Spectral gap of a quantum graph with 14 vertices and 22 wires

The wires are AE, BC, DE, DF, FG, FH, GI, GJ, HJ of length 1; AB, AM, BG, CD, CF, EI, EK, FI, HK, IJ, JL, KL, LN of length 2. The Hamiltonian is −d²/dx², with ψ continuous and outgoing slopes that add up to zero at each vertex, so λ₁ = 0. Bound the gap λ₂. Then enclose the next levels.

Bounds are rounded outwards (lower ones down, upper ones up). Percentages and ratios come from the printed bounds.

Cutting AM or LN disconnects the graph, so rearrangement compares it only with an interval of the same length 35 (Nicaise): λ₂ ≥ π²/1225 ≥ 0.00805.

From above, take ψ linear on each wire, with A = −4, B = −3, C = −3, D = −2, E = −2, F = −1, G = −1, H = 1, I = −1, J = 1, K = 3, L = 7, M = −6, N = 10.

wire | ℓ | ∫ψ′² | ∫ψ | ∫ψ²
AB | 2 | 1/2 | −7 | 74/3
AE | 1 | 4 | −3 | 28/3
AM | 2 | 2 | −10 | 152/3
BC | 1 | 0 | −3 | 9
BG | 2 | 2 | −4 | 26/3
CD | 2 | 1/2 | −5 | 38/3
CF | 2 | 2 | −4 | 26/3
DE | 1 | 0 | −2 | 4
DF | 1 | 1 | −3/2 | 7/3
EI | 2 | 1/2 | −3 | 14/3
EK | 2 | 25/2 | 1 | 14/3
FG | 1 | 0 | −1 | 1
FH | 1 | 4 | 0 | 1/3
FI | 2 | 0 | −2 | 2
GI | 1 | 0 | −1 | 1
GJ | 1 | 4 | 0 | 1/3
HJ | 1 | 0 | 1 | 1
HK | 2 | 2 | 4 | 26/3
IJ | 2 | 2 | 0 | 2/3
JL | 2 | 18 | 8 | 38
KL | 2 | 8 | 10 | 158/3
LN | 2 | 9/2 | 17 | 146
all | 35 | 135/2 | −11/2 | 391

With its mean removed, λ₂ ≤ (135/2)/(391 − (−11/2)²/35) = 9450/54619 ≤ 0.1731.

On all such functions, ∫ψ′² − 0.15∫ψ² has the diagonal (1.75, 1.75, 1.75, 2.3, 2.7, 3.65, 3.25, 2.3, 2.15, 2.7, 1.2, 1.2, 0.4, 0.4) and the off-diagonals −1.025 for ℓ = 1 and −0.55 for ℓ = 2. Of its pivots 1.75, 1.58, 1.08, 2.02, 1.36, 2.02, 1.75, 1.45, −1.36, 6.59, 1.33, 1.05, 0.216, 0.069, one is negative, so these functions' gap exceeds 0.15. The rest of a general ψ vanishes at the vertices, adds its energy without a cross term, and costs at least π²/4. By Cauchy–Schwarz, 1/λ₂ ≤ 1/0.15 + 4/π², so λ₂ ≥ 0.1414. Dividing the wires into equal elements, the same two arguments give:

length | nodes | lower | upper | width/upper | time
1 | 27 | 0.1616 | 0.1644 | 1.7% | 3 ms
1/2 | 62 | 0.16198 | 0.16266 | 0.42% | 5 ms
1/4 | 132 | 0.16207 | 0.16225 | 0.11% | 10 ms
1/8 | 272 | 0.162096 | 0.162139 | 0.027% | 70 ms

On a wire of length ℓ, a solution of energy k² is fixed by its end values, which allows an exact count. The number of levels below k² is Σ⌊kℓ/π⌋ plus the number of negative Gaussian pivots of the vertex matrix with diagonal Σ cot kℓ and off-diagonals −1/sin kℓ.

Here every kℓ is below π, so only the pivots count.

k | pivots, A to N | count
0.40262 | 4.27, 3.82, 2.57, 4.91, 3.14, 4.43, 3.39, 2.65, −12.5, 10.9, 3.04, 2.35, 0.451, 9.9×10⁻⁶ | 1
0.40263 | 4.27, 3.82, 2.56, 4.91, 3.14, 4.42, 3.39, 2.65, −12.5, 10.9, 3.04, 2.35, 0.451, −7.4×10⁻⁵ | 2

The count alone gives 0.1621028 ≤ λ₂ ≤ 0.1621110, and its lower bound is 20 times the first one.

The same count encloses the next levels, here beside Friedlander's lower bound (nπ/70)² and the levels ((n − 1)π/35)² of an interval, which are no bound in general.

n | Friedlander | interval | lower | upper
3 | 0.0181 | 0.0322 | 0.2795 | 0.2796
4 | 0.0322 | 0.0725 | 0.4613 | 0.4614
5 | 0.0503 | 0.129 | 0.5332 | 0.5333
6 | 0.0725 | 0.201 | 0.7487 | 0.7488
7 | 0.0986 | 0.290 | 0.8524 | 0.8526
8 | 0.128 | 0.395 | 1.137 | 1.138
9 | 0.163 | 0.516 | 1.300 | 1.301
10 | 0.201 | 0.653 | 1.536 | 1.538
11 | 0.243 | 0.806 | 1.586 | 1.587
12 | 0.290 | 0.975 | 1.892 | 1.893